Weighted Anderson clusters for the spin-(3/2, 1) Heisenberg cross-coupled ladder

Each cell n ∈ ℤ has spins aₙ and bₙ of lengths 3/2 and 1 (ħ = 1), and

H = Σₙ [aₙ·aₙ₊₁ + bₙ·bₙ₊₁ + 2 aₙ·bₙ + 0.5 (aₙ·bₙ₊₁ + bₙ·aₙ₊₁)].

Bound the ground-state energy per cell, e, by sharing each coupling among its copies in a finite cluster, equally and then optimally.

Gaps come from the printed, rounded bounds.

If the translates of K add up to H, then e is at least K's lowest level. All bounds are verified and rounded outwards. On the consecutive sites a₁, b₁, a₂, b₂ (written a₁…b₂), equal shares give

K = a₁·a₂ + b₁·b₂ + a₁·b₁ + a₂·b₂ + (1/2) (a₁·b₂ + b₁·a₂).

For total spin 0, with a₁ + b₁ of length ½, 3/2 or 5/2, the matrix is [[−79/12, −5√2/6, 0], [−5√2/6, −301/60, −3√6/10], [0, −3√6/10, −73/20]]. The lowest sectors of K begin at −7.25 for total spin 0 (3 multiplets), −6.25 for 1 (7), −4.25 for 2 (8) and −1.25 for 3 (6). So e ≥ −7.25.

On a₁…a₃, equal shares give

K = (1/2) (a₁·a₂ + a₂·a₃ + a₁·b₂) + b₁·b₂ + a₁·b₁ + a₂·b₂ + (1/4) (b₁·a₂ + b₂·a₃).

The lowest sectors of K begin at −6.157 for total spin ½ (15 multiplets), −6.7311 for 3/2 (24), −5.397 for 5/2 (24) and −3.461 for 7/2 (18). So e ≥ −6.732.

The lowest multiplet has ⟨a₁·a₂⟩ = −2.45 and ⟨a₂·a₃⟩ = −2.52; ⟨a₁·b₁⟩ = −2.19 and ⟨a₂·b₂⟩ = −2.13; ⟨b₁·a₂⟩ = 1.33 and ⟨b₂·a₃⟩ = 1.17. To first order, moving part of a positive coupling to a copy with a higher mean raises the level. Optimizing and rounding gives

K = 0.75 a₁·a₂ + 0.25 a₂·a₃ + b₁·b₂ + 0.5 a₁·b₁ + 1.5 a₂·b₂ + 0.5 a₁·b₂ + b₁·a₂ − 0.5 b₂·a₃.

The lowest sectors of K begin at −5.900 for total spin ½, −6.6163 for 3/2, −6.528 for 5/2 and −5.745 for 7/2. So e ≥ −6.617. This cluster's −6.612 in the table below uses the shares before rounding.

Matrix-product states of bond dimension χ give e ≤ −5.881 (χ = 2), −6.333 (χ = 4), −6.382 (χ = 8), −6.403 (χ = 16), −6.407 (χ = 32) and −6.408 (χ = 48). For 6 of the 9 clusters tried, picked by their results, the table has the lower bound with equal shares, that level's total spin, and the bound with optimized shares. A gap is the distance to −6.408 as a fraction of |e| ≈ 6.408.

cluster | spins | states | equal shares | total spin | gap | optimized | gap | time
a₁…b₂ | 4 | 144 | −7.25 | 0 | 13% | −7.25 | 13% | 0.01 s
a₁…a₃ | 5 | 576 | −6.732 | 3/2 | 5.1% | −6.612 | 3.2% | 0.04 s
b₁…a₄ | 6 | 1728 | −6.595 | 5/2 | 2.9% | −6.573 | 2.6% | 0.1 s
b₁…b₄ | 7 | 5184 | −6.646 | 3/2 | 3.7% | −6.542 | 2.1% | 0.4 s
a₁…a₄ | 7 | 6912 | −6.653 | 1 | 3.8% | −6.538 | 2.0% | 0.3 s
a₁…b₄ | 8 | 20736 | −6.686 | 0 | 4.3% | −6.538 | 2.0% | 7 s

So −6.538 ≤ e ≤ −6.408. The lower bound comes from the row a₁…b₄, whose shares are listed below. On b₁…a₄ optimizing gains 0.022. With the rest kept equal, reweighting aₙ·aₙ₊₁ and bₙ·bₙ₊₁ alone recovers 82% of the unrounded gain; aₙ·bₙ alone, under 0.1%; bₙ·aₙ₊₁ alone, 88% (separate gains need not add up).

On a₁…b₄, the rounded shares below, listed from left to right, prove e ≥ −6.538. At the optimum, some state of the lowest level gives all copies of a term one mean. The means are uncertified.

term | copies' means at equal shares | new shares | common mean at the optimum | trial state
aₙ·aₙ₊₁ | −2.65, −2.22, −2.65 | 0.32, 0.54, 0.14 | −2.353 | −2.197
bₙ·bₙ₊₁ | −1.03, −1.05, −1.03 | 0.3, 0.57, 0.13 | −0.944 | −0.880
aₙ·bₙ | −2.34, −2.12, −2.12, −2.34 | 0.15, 1.02, 0.85, −0.02 | −2.258 | −2.268
aₙ·bₙ₊₁ | 1.37, 1.25, 1.34 | 0.18, 0.33, −0.01 | 1.276 | 1.205
bₙ·aₙ₊₁ | 1.34, 1.25, 1.37 | 0.16, 0.34, 0 | 1.276 | 1.205

With coupling J on aₙ·bₙ₊₁ and bₙ·aₙ₊₁, the cluster a₁…a₃ has these rounded best shares. The upper bounds use χ ≤ 16.

J | equal-share bound | shares of aₙ·aₙ₊₁ | aₙ·bₙ | bₙ·aₙ₊₁ | e ≥ | e ≤
0.25 | −7.414 | 0.75, 0.25 | 0.5, 1.5 | 1, −0.75 | −7.308 | −7.027
0.75 | −6.106 | 0.75, 0.25 | 0.4, 1.6 | 0.95, −0.2 | −5.990 | −5.842
1 | −6.145 | 0.75, 0.25 | 0.5, 1.5 | 0.75, 0.25 | −5.546 | −5.442
1.5 | −7.601 | 0.6, 0.4 | 0.55, 1.45 | 0.35, 1.15 | −6.745 | −6.145